4 + 4 + 1 unequal charges on the sphere S² with the Coulomb repulsion 1/r

9 classical particles lie on the unit sphere in ℝ³: 4 of kind A with charge q = 1, 4 of kind B with charge q = 4 and 1 of kind C with charge q = 10. A pair at chord distance r has the energy qq′ times 1/r. Enclose the lowest total energy E₀.

Bounds are rounded outwards (lower ones down, upper ones up). Unless stated otherwise, gaps come from the printed bounds, and shares of the gap are rounded so that they add up.

With t = x·y = 1 − r²/2, two unit charges have f(t) = 1/(2 − 2t)^(1/2). The zonal polynomials of S² are P₁ = t, P₂ = (3t² − 1)/2, P₃ = (5t³ − 3t)/2, P₄ = (35t⁴ − 30t² + 3)/8, … By the addition theorem, Σ_ij z_i z_j P_k(t_ij) ≥ 0 for any weights z.

First take z = q. Then any h = Σ c_k P_k ≤ f with c₁, c₂, … ≥ 0 gives E₀ ≥ [900c₀ − 168h(1)]/2, as Σq = 30 and Σq² = 168. That is the Delsarte–Yudin problem for M = 75/14 ≈ 5.357 equal particles. If their low multipoles vanished, a particle's partners would have Σ t^j = M⟨t^j⟩ − 1, with the uniform average ⟨t^j⟩, that is −1, 0.7857, −1, … The best h of degree m touches f at the nodes t of their Gauss or Radau rule, with weights w, and proves 84 Σ w f. The table uses the unrounded t and w.
m | t (w) | f(t) | lower bound
1 | −0.230 (4.36) | 0.6377 | 233.3
2 | −1 (0.77), −0.064 (3.59) | 0.5000, 0.6856 | 238.89

A single h touches f at the same t for all pairs, whatever their charges. Instead give pairs of the kinds a and b their own h_ab = c_ab + Σ G_k[a, b] P_k ≤ f. If the matrices G_k are positive semidefinite, each multipole term T_k = ½ Σ_ij q_i q_j G_k[a_i, a_j] P_k(t_ij) is nonnegative, and E is a constant plus Σ_pairs qq′(f − h_ab) + Σ T_k. A certificate of degree 3, checked in interval arithmetic, is
h_AA = 0.82128 + 0.5955 P₁ + 0.3797 P₂ + 0.2216 P₃
h_AB = 0.81618 + 0.499 P₁ + 0.2495 P₂ + 0.0867 P₃
h_AC = 0.75546 + 0.3548 P₁ + 0.0968 P₂ − 0.0021 P₃
h_BB = 0.78803 + 0.4182 P₁ + 0.164 P₂ + 0.0341 P₃
h_BC = 0.73285 + 0.2973 P₁ + 0.0636 P₂ − 0.0008 P₃
The lone C has no pair of its own, and G_k[C, C] = 0.2114, 0.0247, 0.0001. The G_k pass an exact positivity test, with determinants 3.4×10⁻¹⁰, 4.3×10⁻¹⁰, 3.1×10⁻⁹. The constant is qq′c_ab for each pair, less ½q² Σ_k G_k[a, a] for each particle:
E₀ ≥ 6 × 0.82128 + 64 × 0.81618 + 40 × 0.75546 + 96 × 0.78803 + 160 × 0.73285 − 2 × 1.1968 − 32 × 0.6163 − 50 × 0.2362 = 246.36328.

Semidefinite programs give the best certificates. The middle columns are the dual optimum's nearest shell with at least 0.05 partners, as t (partners), and are uncertified.
degree | A around A | A around B | A around C | B around B | B around C | lower bound | seconds
1 | 0.111 (3) | 0.008 (4) | −0.236 (4) | −0.108 (3) | −0.38 (4) | 236.1 | 0.08
2 | 0.461 (3) | 0.306 (3.07) | −0.073 (2.67) | 0.111 (2.4) | −0.356 (4) | 244.13 | 0.1
3 | 0.649 (2.3) | 0.417 (1.9) | 0.017 (4) | 0.129 (2.64) | −0.275 (3.04) | 246.381 | 0.2
4 | 0.715 (1.06) | 0.439 (2.12) | 0.127 (3.63) | 0.125 (2.53) | −0.321 (3.22) | 246.791 | 0.2
7 | 0.702 (0.37) | 0.46 (2.22) | 0.12 (4) | 0.134 (2.43) | −0.277 (2.54) | 246.948 | 0.5
14 | 0.702 (0.37) | 0.46 (2.22) | 0.12 (4) | 0.134 (2.43) | −0.277 (2.54) | 246.948 | 0.97

The best of 800 numerical descents (point group C2v) has its nearest pairs in these ranges (up to four in a row).
pairs | t (partners) | energy of all such pairs
A around A | 0.62 (1), −0.58 (1), −0.96 (1) | 4.419
A around B | 0.48 (1), 0.4 (1), −0.46 (1), −0.69 (1) | 48.392
A around C | 0.14 (4) | 30.438
B around B | 0.16 to 0.13 (2.5), −0.91 (0.5) | 69.782
B around C | −0.22 (2), −0.75 (2) | 94.039
So 246.948 ≤ E₀ ≤ 247.070. Relative to the correlation energy (the 118.9 saved over random positions), the gap is 6.9% with a single h of degree 2, and with matrices 9.2% at degree 1, 2.5% at 2, 0.58% at 3, 0.23% at 4, 0.10% at 7 and 0.10% at 14.

From unrounded values, the last gap comes from T₇ (18%), T₂ (17%), T₆ (16%), f − h on AB pairs (11%) and other terms, each no larger (38% in all). In the degree-14 certificate, the top eigenvectors of G₁, G₂, …, times the charges, weight a C 5.73, 2.38, −0.25, −1.39, −1.08, 0.62 times as much as an A, against the charge ratio 10.